Exactly solvable pieces for the spin-3/2 Heisenberg model on the three-dimensional Lieb lattice

Spins 3/2 sit on the infinite three-dimensional Lieb lattice (a simple cubic lattice with an extra site on every bond). Its 3D cell has four sites (A, B1 to B3), and B1(0,1,0) is B1 shifted by (0,1,0) cells. Each cell's six bonds are equivalent, with J = 1: A–B1, A–B1(0,1,0), A–B2, A–B2(0,0,1), A–B3, A–B3(−1,0,0).
H = Σ J Sᵢ·Sⱼ counts each bond once, with ħ = 1. Bound the ground-state energy per site, e.

Decimal bounds are rounded outwards (lower ones down, upper ones up). Gaps and percentages come from the printed numbers.

Let c be the mean of ⟨S·S⟩ over the bonds. There are 3/2 bonds per site, so e = (3/2)c. An operator inequality on a small piece, averaged over its symmetry copies, constrains c in any state. Minimizing e under such constraints gives a lower bound. A piece's sites are numbered as listed, and a sum of spins shares its letter with its quantum number.

Single bonds allow −15/4 ≤ c ≤ 9/4, so e ≥ −45/8, with the optimum c = −15/4.

Stars.
(a) On the six-arm star {A, B1, B2, B3, B1(0,1,0), B2(0,0,1), B3(−1,0,0)}, K = S₂+…+S₇ and T = S₁+K give S₁·K = (1/2)T(T+1) − (1/2)K(K+1) − 15/8, with minimum −15 at (K, T) = (9, 15/2) (next −27/2 at (8, 13/2), then −12 at (7, 11/2)). Its six bonds give 6c ≥ −15, which the last optimum's −45/2 violates.
By (a), e = (1/4)(6c) ≥ −15/4, now at c = −5/2.

Trial states give upper bounds.
Put B1, B2 and B3 down and A up in every cell. Then 6 of 6 bonds are antiparallel, so c = −9/4 and e ≤ −27/8 = −3.375.
On each antiparallel bond, with i up and j down, now apply exp(−2iθ SˣᵢSʸⱼ), and write s = sin θ, u = cos θ. These gates commute, and a partner of spin S shortens a site's mean spin by u^(2S). Summing 2S over a site's partners gives m = 18 (A) and 6 (B1, B2, B3). With g = uᵐ⁻¹, a gated bond's ⟨S·S⟩ is multiplied by gᵢgⱼ + s(gᵢ + gⱼ):
  c = −(9/4)u²² − (9/4)su⁵ − (9/4)su¹⁷
At s = 0.09, c ≈ −2.4448 and e ≤ −3.6672.

Each row keeps the pieces above it, except in the last column. Gaps run from the exact fractions above to the −3.6672 of the gated state, relative to its magnitude.
pieces added | inequalities kept for these pieces (the strongest for each left side) | e ≥ | gap | e ≥ from these and single bonds
single bonds | 2 | −5.6250 | 53% | −5.6250
stars | 1 | −3.7500 | 2.3% | −3.7500

So −3.7500 ≤ e ≤ −3.6672.